Classical Heisenberg spins on the stuffed honeycomb lattice, with J₁, J₁′ and J₂′

The infinite stuffed honeycomb lattice consists of the integer points (x, y), of type A where x − y is divisible by 3 and B elsewhere, with metric R² = x² + xy + y². Each site has a classical unit vector S in three dimensions, and H = Σ J Sᵢ·Sⱼ, counting each pair once, with couplings labelled by symmetry class.

class | R² | example | pairs per site
1 | 1 | (0,0) to (1,0), A–B | 2
1′ | 1 | (1,0) to (0,1), B–B | 1
2′ | 3 | (0,0) to (1,1), A–A | 1

Bound the ground-state energy per site, E₀, for (J₁, J₁′, J₂′) = (2, 1, 1), (−3, 2, 2), (12, 11, 6) and (−1, 1, 1).

Decimal bounds are rounded outwards (lower ones down, upper ones up). Gaps come from the printed bounds.

The Luttinger–Tisza method relaxes |S| = 1 on every site to ⟨|S|²⟩ = 1 on average. The energy is then a quadratic form in Fourier modes, so E₀ ≥ min λ(k), where λ is the lowest eigenvalue of Λ = ½ Σ J e^(ik·r), summed over the separations r from one sublattice to another. Here k·r = ux + vy, and the sublattices are those of (0,0), (0,1) and (1,0). The nonzero upper entries are
Λ₁₁ = J₂′(cos(2u−v) + cos(u+v) + cos(u−2v))
Λ₁₂ = (1/2)J₁(e^(i(u−v)) + e^(iv) + e^(−iu))
Λ₁₃ = (1/2)J₁(e^(iu) + e^(−iv) + e^(i(−u+v)))
Λ₂₃ = (1/2)J₁′(e^(i(u−v)) + e^(iv) + e^(−iu))

Symmetric points of the zone, with some exact eigenvalues, are:
k₁ = (0°, 0°): −3J₁′/2, and two more
k₂ = (120°, 0°): −3J₂′/2, 0 (×2)
k₃ = (120°, 60°): J₁′/2, and two more

For (2, 1, 1), in terms of each class's mean C = ⟨Sᵢ·Sⱼ⟩, the energy per site is E = 4C₁ + C₁′ + C₂′ ≥ −6. A squared sum of the spins a, b, c, … of a cluster is never negative, and averaging it over the cluster's symmetry images constrains these means. Brackets give the classes of its pairs. Elaborate squares can do better than simple ones, but are listed only where they match the best bound from λ.
On the rhombus a (0,0), b (1,0), c (0,1), d (1,1) [ab, ac, bd, cd in class 1; bc in 1′; ad in 2′], ⟨|a + b + c + d|²⟩ = 4 + 8C₁ + 2C₁′ + 2C₂′, so L₁ = 2 + 4C₁ + C₁′ + C₂′ ≥ 0. So E + 2 = L₁ ≥ 0.
In floating point, λ = −2.0584, −3/2, −2.1861 at the symmetric points. The least found is −2.1861, at k₃. That is weaker than the bound so far. The eigenvector at (120°, 60°) would need |S|² = (1.76, 0.62, 0.62) on the sublattices.
Lyons and Kaplan fix ⟨|S|²⟩ on each type of site, so a shift of Λ’s diagonal that sums to zero costs unit spins nothing. Adding 1 on A and −1/2 on B lifts the least λ to −2, at k₁ and k₃.
Collinear spins at azimuth k·r + φ on the site at r (one φ for each sublattice), with k = (0°, 0°), φ = (0°, 180°, 180°), all at polar angle 90° (as whenever none is given), have C = (−1, 1, 1) and E = −2. So E₀ = −2. Relative to the size of the upper bound, the gaps were 200% (bonds) and 0 (squares).

For (−3, 2, 2), E = −6C₁ + 2C₁′ + 2C₂′ ≥ −10.
On the sites of L₁, ⟨|a − b − c + d|²⟩ = 4 − 8C₁ + 2C₁′ + 2C₂′, so L₂ = 2 − 4C₁ + C₁′ + C₂′ ≥ 0.
On the equilateral triangle a (2,−1), b (0,0), c (1,1) [all pairs in class 2′], ⟨|a + b + c|²⟩ = 3 + 6C₂′, so L₃ = 1 + 2C₂′ ≥ 0. So E + 15/4 = (3/2)L₂ + (1/4)L₃ + (1/2)(1 + C₁′) ≥ 0.
Here λ = −3, −3, −3.6794 at the symmetric points. The least found is −3.6794, at k₃. A grid of N steps along each reciprocal period misses at most B(2π/N)²/8, where B sums bounds on Λ's second derivatives in those phases. With B = 12, the grids N = 8, 64, 8192 (refined only where needed, in interval arithmetic) each have the least λ = −3.6794, and so prove E₀ ≥ −4.61, −3.694, −3.6795. The eigenvector at (120°, 60°) would need |S|² = (1.84, 0.58, 0.58) on the sublattices.
Adding 5/6 on A and −5/12 on B lifts the least λ to −41/12, at k₁ and k₃. With B = 12, the grid N = 8192 has the least λ = −41/12, and so proves E₀ ≥ −3.4167.
Collinear spins with k = (−60°, 60°), φ = (0°, −60°, 60°) have C = (1/3, −1/3, −1/3) and E = −10/3. Coplanar spins with k = (60°, −60°), φ = (0°, 60°, −60°) and polar angles (90°, 48.6°, 131.4°) have C = (0.25004, −0.62489, −1/3) and E ≤ −3.4166. So −3.4167 ≤ E₀ ≤ −3.4166. The gaps were 193% (bonds), 9.8% (squares), 7.7% (Luttinger–Tisza) and 0.0029% (Lyons–Kaplan, all from the grid and rounding).

For (12, 11, 6), E = 24C₁ + 11C₁′ + 6C₂′ ≥ −41. Better, E + 17 = 6L₁ + 5(1 + C₁′) ≥ 0.
Here λ = −33/2, −9, −14.2390 at the symmetric points. The least found is −33/2, at k₁. With B = 40, the grids N = 8, 64, 8192 each have the least λ = −33/2, and so prove E₀ ≥ −19.6, −16.549, −16.5001. The eigenvector at (0°, 0°) would need |S|² = (0, 3/2, 3/2) on the sublattices.
Adding −29/11 on A and 29/22 on B lifts the least λ to −167/11, at k₁ and k₃. With B = 40, the grid N = 8192 has the least λ = −167/11, and so proves E₀ ≥ −15.1819.
Collinear spins with k = (−60°, 60°), φ = (0°, 120°, −120°) have C = (−1/3, −1/3, −1/3) and E = −41/3. Coplanar spins with k = (−60°, 60°), φ = (0°, 120°, −120°) and polar angles (90°, 33.1°, 146.9°) have C = (−0.182034, −0.801182, −1/3) and E ≤ −15.1818. So −15.1819 ≤ E₀ ≤ −15.1818. The gaps were 170% (bonds), 12% (squares), 8.7% (Luttinger–Tisza) and 0.00066% (Lyons–Kaplan, all from the grid and rounding).

For (−1, 1, 1), E = −2C₁ + C₁′ + C₂′ ≥ −4. Better, E + 7/4 = (1/2)L₂ + (1/4)L₃ + (1/2)(1 + C₁′) ≥ 0.
Here λ = −3/2, −3/2, −3/2 at the symmetric points. The least found is −3/2, at k₁, k₂ and k₃. With B = 16/3, the grids N = 8, 64, 8192 each have the least λ = −3/2, and so prove E₀ ≥ −1.92, −1.5065, −1.5001, in 0.1 s.
Collinear spins with k = (180°, 0°), φ = (0°, 180°, 180°) have C = (1/3, −1/3, −1/3) and E = −4/3. Coplanar spins with k = (180°, 0°), φ = (0°, 180°, 180°) and polar angles (90°, 150°, 30°) have C = (1/6, −5/6, −1/3) and E = −3/2. So −1.5001 ≤ E₀ ≤ −3/2. The gaps were 167% (bonds), 17% (squares) and 0.0067% (Luttinger–Tisza, all from the grid and rounding).